Blume–Emery–Griffiths model on the Shastry–Sutherland lattice, with J₁, J₂, J₃, J₅, K₁ and D

The infinite Shastry–Sutherland lattice has sites (1,−2), (−2,−1), (2,1), (−1,2), repeated with periods (6,0) and (0,6), with metric R² = x² + y². Each site has a spin S = 0 or ±1, and H = Σ J SᵢSⱼ + Σ K Sᵢ²Sⱼ² + Σ D Sᵢ², counting each pair once, with couplings labelled by symmetry class.

class | R² | example | pairs per site
1 | 8 | (4,−1) to (2,1) | 1/2
2 | 10 | (2,1) to (−1,2) | 2
3 | 20 | (−2,−1) to (2,1) | 1
5 | 34 | (1,−2) to (−4,1) | 2

Bound the ground-state energy per site, E₀, for (J₁, J₂, J₃, J₅, K₁, D) = (4, −2, 2, 1, 3, 2), (12, 5, 9, −12, −13, 24), (4, 1, 4, −4, 4, 5) and (−12, −5, 7, 8, 10, 2).

With spatial averages Q = ⟨S²⟩, C = ⟨SᵢSⱼ⟩ and X = ⟨Sᵢ²Sⱼ²⟩, the energy per site is E = (1/2)J₁C₁ + 2J₂C₂ + J₃C₃ + 2J₅C₅ + (1/2)K₁X₁ + DQ. An inequality that holds in every state of a small cluster can be averaged over all the cluster's symmetry images. That makes it a linear constraint on these moments in any configuration, periodic or not. Below, a, b, c, … are the values on a cluster's sites, in order, and brackets give the classes of their pairs. Each step adds a constraint that the last optimum violates, and minimizes E again. The steps were picked from a wider search, with the final certificate known.

For (4, −2, 2, 1, 3, 2), E = 2Q + 2C₁ − 4C₂ + 2C₃ + 2C₅ + (3/2)X₁. Term by term, E ≥ −10 at the moments (Q, C₁, C₂, C₃, C₅, X₁) = (0, −1, 1, −1, −1, 0).
On the pair a (2,1), b (−1,2) [in class 2], the integer N = a−b has ⟨N⟩ = 0 and ⟨N²⟩ = 2Q − 2C₂, so N(N−1) ≥ 0 gives L₁ = Q − C₂ ≥ 0. It was −1 at the last optimum; now linear programming gives E ≥ −8 at (1, −1, 1, −1, −1, 0).
On (4,−1), (2,1) [in class 1], ab + a²b² ≥ 0 in all 3² states, so L₂ = C₁ + X₁ ≥ 0. It was −1; now E ≥ −13/2 at (1, −1, 1, −1, −1, 1).
On the triangle a (2,1), b (−1,2), c (1,4) [bc in class 1; ab, ac in 2], (b+c−2a)(b+c−2a−1) ≥ 0 gives L₃ = 3Q + C₁ − 4C₂ ≥ 0. It was −2; now E ≥ −5 at (1, 0, 3/4, −1, −1, 0).
On the sites of L₂, −a² − b² + a²b² ≥ −1 in all 3² states, so L₄ = 1 − 2Q + X₁ ≥ 0. It was −1; now E ≥ −9/2 at (1/2, 0, 3/8, −1, −1, 0).
On (−2,−1), (2,1) [in class 3], a² + b² + 2ab ≥ 0 in all 3² states, so L₅ = Q + C₃ ≥ 0. It was −1/2, but (1, −1, 1/2, −1, −1, 1) still reaches −9/2.
On (4,−1), (−1,2), (1,4) [bc in 1; ab, ac in 5], b² + c² + ab + ac + bc − b²c² ≥ 0 in all 3³ states, so L₆ = 2Q + C₁ + 2C₅ − X₁ ≥ 0. It was −2; now E ≥ −5/2 at (1/2, 0, 3/8, −1/2, −1/2, 0).
On the sites of L₆, 2a² + 2ab + 2ac + bc + b²c² ≥ 0 in all 3³ states, so L₇ = 2Q + C₁ + 4C₅ + X₁ ≥ 0. It was −1, but (2/3, −1/3, 5/12, −2/3, −1/3, 1/3) still reaches −5/2.
On the square a (1,−2), b (−2,−1), c (2,1), d (−1,2) [ab, ac, bd, cd in 2; ad, bc in 3], N = b+c−a−d has ⟨N⟩ = 0 and ⟨N²⟩ = 4Q − 8C₂ + 4C₃, so N(N−1) ≥ 0 gives L₈ = Q − 2C₂ + C₃ ≥ 0. It was −5/6; now E ≥ −5/6 at (2/3, −1/3, 5/12, 1/6, −1/3, 1/3).
The certificate is E + 5/6 = (7/6)L₂ + (5/6)L₄ + (2/3)L₆ + (1/6)L₇ + 2L₈, in which no term is negative. From above, a search of periodic cells suggests S = −1 where y ≡ 1, 2 mod 9; S = +1 for 7, 8; otherwise S = 0 (12-site cell). Per cell SᵢSⱼ sums to −2 over 6, 4 over 24, −4 over 12 and −8 over 24 pairs, and the moments are (2/3, −1/3, 1/6, −1/3, −1/3, 1/3), so E₀ = −5/6.
Relative to the ordering energy (a uniformly random configuration’s energy minus this one’s), 2 + 5/6 = 17/6, the gap went 324%, 253%, 200%, 147%, 129%, 129%, 59%, 59%, 0, and dropping one constraint reopens it to 41% (L₂), 15% (L₄), 24% (L₆), 5.9% (L₇) or 59% (L₈). The simpler choice of S = −1 where x ≡ 2 mod 3; otherwise S = +1 (4-site cell) has moments (1, −1, 0, −1, 0, 1), so the certificate's nonzero term is L₇ = 2, and it lies (1/6)·2 = 1/3 above the lower bound.

For (12, 5, 9, −12, −13, 24), E = 24Q + 6C₁ + 10C₂ + 9C₃ − 24C₅ − (13/2)X₁. With L₁ to L₈, E ≥ −93/2 at (0, −1, −1, 0, 1, 1).
On (1,−2), (−4,1) [in class 5], (b−a)(b−a−1) ≥ 0 gives L₉ = Q − C₅ ≥ 0. It was −1; now E ≥ −63/2 at (1, −1, −1, −1, 1, 1).
On the sites of L₆, b² + c² − ab − ac + bc − b²c² ≥ 0 in all 3³ states, so L₁₀ = 2Q + C₁ − 2C₅ − X₁ ≥ 0. It was −2; now E ≥ −39/2 at (1, 1, −1, −1, 1, 1).
On a (1,−2), b (−2,−1), c (−4,1), d (2,1), e (−1,2), f (1,4), add these lines, whose means follow the arrows:
  3b² + 2a² + c² + d² + f² → 8Q
  −2ef → −2C₁
  4(ab + be) + 2(ad + de) − 2ce − 4df → 6C₂
  5bd + 4ae → 9C₃
  −3cf − 4ac − 6bf → −13C₅
  2e²f² → 2X₁
Over 3⁶ states the least sum is −4, so L₁₁ = 4 + 8Q − 2C₁ + 6C₂ + 9C₃ − 13C₅ + 2X₁ ≥ 0. It was −16; now E ≥ −17/2 at (0, 1, −1, 2/9, 0, 1).
On the sites of L₂, a² + b² − 2a²b² ≥ 0 in all 3² states, so L₁₂ = Q − X₁ ≥ 0. It was −1; now E ≥ −25/3 at (2/3, −2/3, −1, −2/3, 0, 2/3).
On a (−1,−4), b (1,−2), c (−2,−1), d (4,−1), e (−4,1), f (2,1), g (−1,2), k (1,4), add:
  4(b² + c² + f² + g²) + 2(a² + d² + e² + k²) → 24Q
  ab + ce + df + gk → 4C₁
  5(bc + bf + cg + fg) − (ac + bd + eg + fk) → 16C₂
  6(bg + cf) → 12C₃
  −2(ad + ae + dk + ek) − 3(af + be + ck + dg) → −20C₅
  −(a²b² + c²e² + d²f² + g²k²) → −4X₁
Over 3⁸ states the least sum is 0, so L₁₃ = 6Q + C₁ + 4C₂ + 3C₃ − 5C₅ − X₁ ≥ 0. It was −10/3; now E ≥ −13/6 at (1, 1, −2/3, 5/9, 1, 1).
On the sites of L₁₁, add:
  3f² + a² + b² + e² → 6Q
  bc − 3ef → −2C₁
  3be + 2(ab + ad + de) − 3df → 6C₂
  3bd + 2ae → 5C₃
  −3(ac + cf) − 5bf → −11C₅
  b²c² − e²f² → 0, in class 1
Over 3⁶ states the least sum is −4, so L₁₄ = 4 + 6Q − 2C₁ + 6C₂ + 5C₃ − 11C₅ ≥ 0. It was −38/9; now E ≥ −165/82 at (1, 3/41, −2/41, −30/41, 22/41, 1).
On (−2,−1), (2,1), (1,4) [bc in 2; ab in 3; ac in 5], ab − ac − bc ≥ −1 in all 3³ states, so L₁₅ = 1 − C₂ + C₃ − C₅ ≥ 0. It was −9/41; now E ≥ −15/8 at (3/4, 1/4, 0, −1/2, 1/2, 3/4).
The certificate is E + 15/8 = (71/16)L₁₀ + (1/16)L₁₁ + (35/16)L₁₃ + (1/4)L₁₄ + (5/8)L₁₅. Take S = 0 where x − y ≡ 3, 15 mod 24; S = −1 for 1, 7, 9, 11, 17; otherwise S = +1 (16-site cell). Per cell SᵢSⱼ sums to 2 over 8, 0 over 32, −8 over 16 and 16 over 32 pairs, which matches the optimum, so E₀ = −15/8.
Relative to the ordering energy, 118/9 + 15/8 = 1079/72, the gap went 298%, 198%, 118%, 44%, 43%, 1.9%, 0.92%, 0, and dropping one constraint reopens it to 53% (L₁₀), 0.46% (L₁₁), 43% (L₁₃), 1.9% (L₁₄) or 0.92% (L₁₅). The simpler choice of S = −1 where y ≡ 1, 8, 11, 16 mod 18; S = +1 for 2, 7, 10, 17; otherwise S = 0 (12-site cell) has moments (2/3, −1/3, −1/6, −1/3, 1/3, 1/3), so the certificate's nonzero terms are L₁₁ = 7/3, L₁₄ = 7/3 and L₁₅ = 1/2, and it lies (1/16)·(7/3) + (1/4)·(7/3) + (5/8)·(1/2) = 25/24 above the lower bound.

For (4, 1, 4, −4, 4, 5), E = 5Q + 2C₁ + 2C₂ + 4C₃ − 8C₅ + 2X₁. With L₁ to L₁₅, E ≥ −9/4 at (1/2, 0, 1/8, −1/4, 1/2, 0).
On the sites of L₆, 2a² − 2ab − 2ac + bc + b²c² ≥ 0 in all 3³ states, so L₁₆ = 2Q + C₁ − 4C₅ + X₁ ≥ 0. It was −1; now E ≥ −12/7 at (4/7, −1/7, 0, −4/7, 2/7, 1/7).
On a (1,−2), b (−2,−1), c (4,−1), d (−4,1), e (2,1), f (−1,2), g (1,4), add:
  2(a² + b² + d² + f² + g²) → 10Q
  2(bd + fg) − ce → 3C₁
  2(ab + ae + bf + ef) − 2(ac + df) → 4C₂
  4af + 2be → 6C₃
  −2(ad + bg + cf) − 4dg → −10C₅
  c²e² → X₁
  2ag − 2bc → 0, in a further class 6, with R² = 36
Over 3⁷ states the least sum is 0, so L₁₇ = 10Q + 3C₁ + 4C₂ + 6C₃ − 10C₅ + X₁ ≥ 0. It was −6/7; now E ≥ −77/60 at (13/20, 1/15, 1/15, −31/60, 5/12, 3/10).
On a (1,−2), b (−2,−1), c (4,−1), d (2,1), e (−1,2), f (1,4), g (4,5), add:
  3e² + 2(b² + d² + f² + g²) + a² → 12Q
  2cd → 2C₁
  2(ab + ad + be) − ac − 2de − 4df → −C₂
  4(bd + dg) + 2ae → 10C₃
  −2cf − 4(bf + eg) − 5ce → −15C₅
  2c²d² → 2X₁
  2cg − 2af → 0, in class 6
Over 3⁷ states the least sum is −2, so L₁₈ = 2 + 12Q + 2C₁ − C₂ + 10C₃ − 15C₅ + 2X₁ ≥ 0. It was −19/20; now E ≥ −101/84 at (19/28, 1/21, −5/84, −37/84, 37/84, 5/14).
On the sites of L₁₃, add:
  4(b² + c² + f² + g²) + 2(a² + d² + e² + k²) → 24Q
  ab + ce + df + gk → 4C₁
  6(bc + bf + cg + fg) − 2(ac + bd + eg + fk) → 16C₂
  8(bg + cf) → 16C₃
  −2(ad + ae + dk + ek) − 4(af + be + ck + dg) → −24C₅
  a²b² + c²e² + d²f² + g²k² → 4X₁
Over 3⁸ states the least sum is 0, so L₁₉ = 6Q + C₁ + 4C₂ + 4C₃ − 6C₅ + X₁ ≥ 0. It was −1/6; now E ≥ −67/56 at (41/56, −1/14, −1/28, −13/28, 13/28, 13/28).
On a (−1,−4), b (5,−4), c (1,−2), d (7,−2), e (4,−1), f (2,1), g (−1,2), k (5,2), l (1,4), m (7,4), add:
  3(b² + d² + e² + f² + g² + l²) + c² + k² → 20Q
  5(bd + gl) + 3ef − 2(ac + km) → 9C₁
  2(be + de + fg + fl) − 3(ce + cf + ek + fk) → −4C₂
  6(bc + cg + dk + kl) → 24C₃
  −5(ae + af + em + fm) − 9(bf + df + eg + el) → −56C₅
  5(a²c² + e²f² + k²m²) → 15X₁
  bk + cd + cl + gk − (ab + ag + dm + lm) → 0, in class 6
Over 3¹⁰ states the least sum is −16, so L₂₀ = 16 + 20Q + 9C₁ − 4C₂ + 24C₃ − 56C₅ + 15X₁ ≥ 0. It was −1/28; now E ≥ −281/235 at (171/235, −17/235, −8/235, −109/235, 108/235, 107/235).
The certificate is E + 281/235 = (37/47)L₄ + (137/470)L₁₆ + (106/235)L₁₇ + (12/235)L₁₈ + (19/235)L₁₉ + (9/470)L₂₀. Take S = −1 at (2,−5), (8,−5), (5,−4), (−8,−1), (2,1), (8,1), (−13,2), (−5,4), (13,4), (−8,5), (−2,5), (8,7), (−5,10), (−2,11); S = +1 at (1,−8), (−2,−7), (4,−7), (−4,−5), (−7,−4), (1,−2), (4,−1), (−4,1), (14,1), (−1,2), (4,5), (10,5), (−4,7), (−1,8); otherwise S = 0, with periods (6,18), (18,−12) (44-site cell). Per cell SᵢSⱼ sums to −3 over 22, −6 over 88, −17 over 44 and 32 over 88 pairs, and the moments are (7/11, −3/22, −3/44, −17/44, 4/11, 7/22), so −281/235 ≤ E₀ ≤ −23/22. The gap, (37/47)·(1/22) + (106/235)·(1/22) + (12/235)·(3/4) + (9/470)·(32/11) = 777/5170, comes from L₄ = 1/22, L₁₇ = 1/22, L₁₈ = 3/4 and L₂₀ = 32/11. The search did not close it.
Relative to the ordering energy, 38/9 + 23/22 = 1043/198, the gap went 23%, 13%, 4.5%, 3.0%, 2.9%, 2.9%, and dropping one constraint widens it to 8.6% (L₄), 6.0% (L₁₆), 5.5% (L₁₇), 3.3% (L₁₈) or 3.0% (L₁₉). Dropping another loses only 0.013% (L₂₀) of that energy. The simpler choice of S = −1 where y ≡ 1, 8, 11, 16 mod 18; S = +1 for 2, 7, 10, 17; otherwise S = 0 (12-site cell) has moments (2/3, −1/3, −1/6, −1/3, 1/3, 1/3), so the certificate's nonzero terms are L₁₈ = 11/6 and L₂₀ = 16/3, and it lies (12/235)·(11/6) + (9/470)·(16/3) = 46/235 above the lower bound.

For (−12, −5, 7, 8, 10, 2), E = 2Q − 6C₁ − 10C₂ + 7C₃ + 16C₅ + 5X₁. With L₁ to L₂₀, E ≥ −22 at (1, 1, 0, −1, −1, 1).
On a (4,−1), b (2,1), c (−1,2), d (1,4), add:
  2(a² + b²) → 4Q
  cd − 3ab → −2C₁
  −2(bc + bd) → −4C₂
  2(ac + ad) → 4C₅
  c²d² − a²b² → 0, in class 1
Over 3⁴ states the least sum is 0, so L₂₁ = 2Q − C₁ − 2C₂ + 2C₅ ≥ 0. It was −1; now E ≥ −17 at (1, 1, −1/2, −1, −1, 1).
On a (−2,−1), b (2,1), c (−1,2), d (1,4), e (4,5), add:
  2(c² + d²) + a² + e² → 6Q
  −3cd → −3C₁
  −2(ac + de) → −4C₂
  ab + be → 2C₃
  2(ad + ce) → 4C₅
  −c²d² → −X₁
Over 3⁵ states the least sum is 0, so L₂₂ = 6Q − 3C₁ − 4C₂ + 2C₃ + 4C₅ − X₁ ≥ 0. It was −2; now E ≥ −12 at (1, 1, −1, −1, −1, 1).
On the sites of L₁₇, add:
  2(a² + c² + e² + f²) + b² + g² → 10Q
  −bd − 2fg − 4ce → −7C₁
  4ac + 2eg − 4(ab + ae + bf + ef) → −10C₂
  4(af + be) → 8C₃
  5bg + 4cf + 2(ad + cg + dg) → 15C₅
  b²d² → X₁
Over 3⁷ states the least sum is −5, so L₂₃ = 5 + 10Q − 7C₁ − 10C₂ + 8C₃ + 15C₅ + X₁ ≥ 0. It was −4; now E ≥ −73/8 at (55/72, 1/18, 5/24, −25/72, −19/36, 19/36).
On a cluster of 8 sites, optimized weights (not listed), checked on all 3⁸ states, give L₂₄ = 14 + 20Q − 9C₁ − 24C₂ + 14C₃ + 47C₅ + 5X₁ ≥ 0. It was −13/4; now E ≥ −35/4 at (25/36, 5/18, 1/6, −13/36, −7/18, 7/18).
The certificate is E + 35/4 = (31/8)L₄ + (1/8)L₂₁ + (1/8)L₂₂ + (5/8)L₂₃ + (1/8)L₂₄. Take S = 0 where x − y ≡ 1, 11, 13, 23 mod 24; S = −1 for 3, 7, 17, 21; otherwise S = +1 (16-site cell). Per cell SᵢSⱼ sums to 4 over 8, 0 over 32, −4 over 16 and −16 over 32 pairs, and the moments are (3/4, 1/2, 0, −1/4, −1/2, 1/2), so E₀ = −35/4.
Relative to the ordering energy, 32/9 + 35/4 = 443/36, the gap went 108%, 67%, 26%, 3.0%, 0, and dropping one constraint reopens it to 31% (L₄), 0.045% (L₂₁), 0.080% (L₂₂), 12% (L₂₃) or 3.0% (L₂₄). The simpler choice of S = −1 where y ≡ 1, 2, 4 mod 9; otherwise S = +1 (12-site cell) has moments (1, 1/3, 0, −1/3, −2/3, 1), so the certificate's nonzero terms are L₂₁ = 1/3, L₂₂ = 2/3 and L₂₃ = 1, and it lies (1/8)·(1/3) + (1/8)·(2/3) + (5/8)·1 = 3/4 above the lower bound.

The searches whose results were kept took 3 s.